A one-dimensional atom ABC with contact forces

The real line holds one particle A of mass 3 and charge −1, one particle B of mass 2 and charge −1 and a fixed centre C of charge 3. H = Σpᵢ²/2mᵢ + Σgᵢⱼδ(xᵢ − xⱼ) over three pairs (ħ = 1), with the charges' products g(AB) = 1, g(AC) = −3 and g(BC) = −3. Is ABC stable, and where is the bottom E of its spectrum?

Decimal bounds, including those on the margin of stability, are rounded outwards (lower ones down, upper ones up). Percentages come from the printed bounds.

A pair of reduced mass μ has the cusp exp(−κ|x|), with κ = −μg: κ(AB) = −1 × 6/5 = −6/5, κ(AC) = 3 × 3 = 9 and κ(BC) = 3 × 2 = 6. So AC is bound at −½ × 9 × 3 = −27/2 and BC is bound at −½ × 6 × 3 = −9.

Share each particle's kinetic energy equally among its attractive pairs (one for A, one for B), which then have reduced masses μ(AC) = 3 and μ(BC) = 2. Dropping the AB repulsion leaves E ≥ −Σμg²/2 = −45/2 = −22.5000.

Barta: E is at least the least Hψ/ψ of any positive ψ. The product ψ of the three cusps cancels every δ, and decays in each gap at the rate a = Σκ of the pairs spanning it. With vᵢ = −∂ᵢ ln ψ/mᵢ, the three orderings up to reflection have
ordering | a | v | Hψ/ψ = −Σ½mv² | probability
ABC | 39/5, 15 | −13/5, −18/5, 0 | −507/50 − 324/25 = −231/10 | 4/23
ACB | 39/5, 24/5 | −13/5, 0, 12/5 | −507/50 − 144/25 = −159/10 | 25/46
BAC | 24/5, 15 | −12/5, −17/5, 0 | −144/25 − 867/50 = −231/10 | 13/46
The least value, in ABC and BAC, proves E ≥ −231/10 = −23.1000. The probabilities go as 1/Πa, and averaging gives E ≤ −4413/230 ≤ −19.1869.

The v need not be a gradient. Squaring ∂ᵢ + mᵢvᵢ proves E ≥ −max Σ½mv² whenever the separation speeds of two neighbours, before and after their exchange, add up to at least −2g: −2 for AB, 6 for AC and 6 for BC. The centre C keeps v = 0. The optimum rounds to this, with v reversed and negated in mirror images.
ordering | v | Σ½mv²
ABC | −2.33, −3.35, 0 | 19.36585
ACB | −2.87, 0, 2.65 | 19.37785
BAC | −2.15, −3.13, 0 | 19.31785
In ACB, for instance, AC has 2.87 + 3.13 = 6 with CAB and CB has 2.65 + 3.35 = 6 with ABC. Hence E ≥ −19.37785.

For an upper bound, let the rate in a gap depend freely on the two groups that it separates: a = 8.1 for A–BC, 5 for B–AC and 14.6 for C–AB.
ordering | probability | v | Σ½mv² | contacts Σga
ABC | 0.1805 | −2.7, −3.25, 0 | 21.50 | 8.1 − 43.8 = −35.7
ACB | 0.5271 | −2.7, 0, 2.5 | 17.19 | −24.3 − 15 = −39.3
BAC | 0.2924 | −2.5, −3.2, 0 | 21.61 | 5 − 43.8 = −38.8
The unrounded entries give E ≤ −19.2465, and sums of 3, 8 and 24 such functions give −19.2612, −19.2826 and −19.2894 (0.34 s).

Against E ≤ −19.2894, relative gaps are 17% for shared kinetic energy, 20% for Barta and 0.35% for the unrounded v, whose bound is −19.3569 (30 ms). Dropping the AB repulsion lowers that to −22.500. Uncertified, the optimum's multipliers (and the trial state) give probability 0.496 (0.515) to ACB, 0.312 (0.301) to BAC and 0.192 (0.184) to ABC, while ⟨δ⟩ is 2.68 (2.83) for AB, 8.54 (8.55) for AC and 5.26 (5.25) for BC.

Thresholds are −27/2 for B + AC, −9 for A + BC and 0 for C + AB. So ABC is stable, by at least 5.7894 and at most 5.8569, against B + AC.